How strongly is ⁴⁰Ca²⁺–²⁰Ne bound?

Let ρ = r/(2.5 Å) > 0 be the scaled separation in ⁴⁰Ca²⁺–²⁰Ne, and u = 1/ρ. At rotational quantum number J, in cm⁻¹,

H = −B d²/dρ² + BJ(J + 1)u² + V, B = 0.2023, V = −2850u⁴ + 5080u⁶ − 20240u⁸ + 27370u¹⁰ − 14040u¹² + 2610u¹⁴.

B belongs to the reduced mass 13.33 daltons. V was fitted to counterpoise-corrected CCSD(T) energies in a diffuse triple-zeta basis from 2.0 to 6.4 Å (rms error 0.2% of the depth), so its coefficients are not the true long-range constants. The rounded numbers define H, whose continuum starts at 0.

Bound the lowest energy E at J = 0, and find the highest J at which H has a negative eigenvalue. All claims are about this model, not about experiment.

Bounds, including the tabulated min U and any figure marked "at least" or "at most", are rounded outwards (lower ones down, upper ones up). The percentages below come from the printed numbers.

V is lowest at u = 1.0145 (r = 2.464 Å), so E ≥ −2078.01. The harmonic quantum there is 183.9. For any W(u), H = B(−d/dρ + W)(d/dρ + W) + U at J = 0, with U = V − 0.2023(W² + u² dW/du), so E ≥ min U. The wall 2610u¹⁴ keeps U bounded below only if W has degree at most 7, with a top coefficient of at most 114 in size. With a constant and one power, the bounds and their slack (the distance to the best upper bound below, −1987.2650) are:

W | min U | slack/zero-point energy (90.7)
100 − 100u | −2058 | 78%
100 − 100u² | −2038 | 56%
99.8 − 97u³ | −2017 | 33%
99.3 − 96u⁴ | −1995.7 | 9.3%
70 − 66.4u⁵ | −2007 | 22%
48 − 44.6u⁶ | −2020 | 36%
33 − 29.8u⁷ | −2032 | 49%

The best of these has U ≈ −1994.777 + 1006.971u⁴ + 77.683u⁵ + 5080.000u⁶ − 22104.397u⁸ + 27370.000u¹⁰ − 14040.000u¹² + 2610.000u¹⁴, with minima −1994.78 at u = 0 and −1995.70 at u = 1.01. Each row below adds the power for which the search found the highest bound (the time is for its last solution alone):

added | W | min U | slack | time
u | 97.846 + 5.65u − 99.8u⁴ | −1993.6 | 7.0% | 300 ms
u⁵ | 1.13954 + 188.08943u − 314.51429u⁴ + 129.17516u⁵ | −1987.2684 | 0.0037% | 700 ms

From above, ρ^438 exp(−441.3ρ) has ⟨uⁿ⟩ = 882.6ⁿ(876 − n)!/876!. Its kinetic energy is 45.025 and ⟨V⟩ = −2957.078 + 5405.984 − 22192.713 + 31064.452 − 16571.044 + 3218.300, so E ≤ −1987.07. With the same exponential, Ritz's method gives −1987.2639 with ρ^437 to ρ^440 and −1987.2650 with ρ^435 to ρ^444. The dissociation energy of ⁴⁰Ca²⁺–²⁰Ne thus lies in [1987.2650, 1987.2684] cm⁻¹, at least 95.6% of the well's depth. The harmonic level, min V plus half the quantum or −1986.06, is too high by at least 1.2.

Rotation unbinds the pair once 0.2023J(J + 1) + U/u² ≥ 0 everywhere. With W = 0, V/u² ≥ −2151.58, which rules out J ≥ 103. With W = 93u − 112u⁴,

U/u² ≈ −1768.507 − 2850.000u² + 4304.944u³ + 5080.000u⁴ − 22777.651u⁶ + 27370.000u⁸ − 14040.000u¹⁰ + 2610.000u¹² ≥ −2094.701,

and 0.2023·102·103 = 2125.3638 rules out J ≥ 102. At J = 101, 60 powers of ρ give an energy of at most −2.03. So the last bound rotational level of ⁴⁰Ca²⁺–²⁰Ne has J = 101.

Gaps and ratios use the printed bounds unless stated. Intermediate decimals and uncertified values are each rounded from full precision. The final lower bound is that of the W with 4 adjustable terms.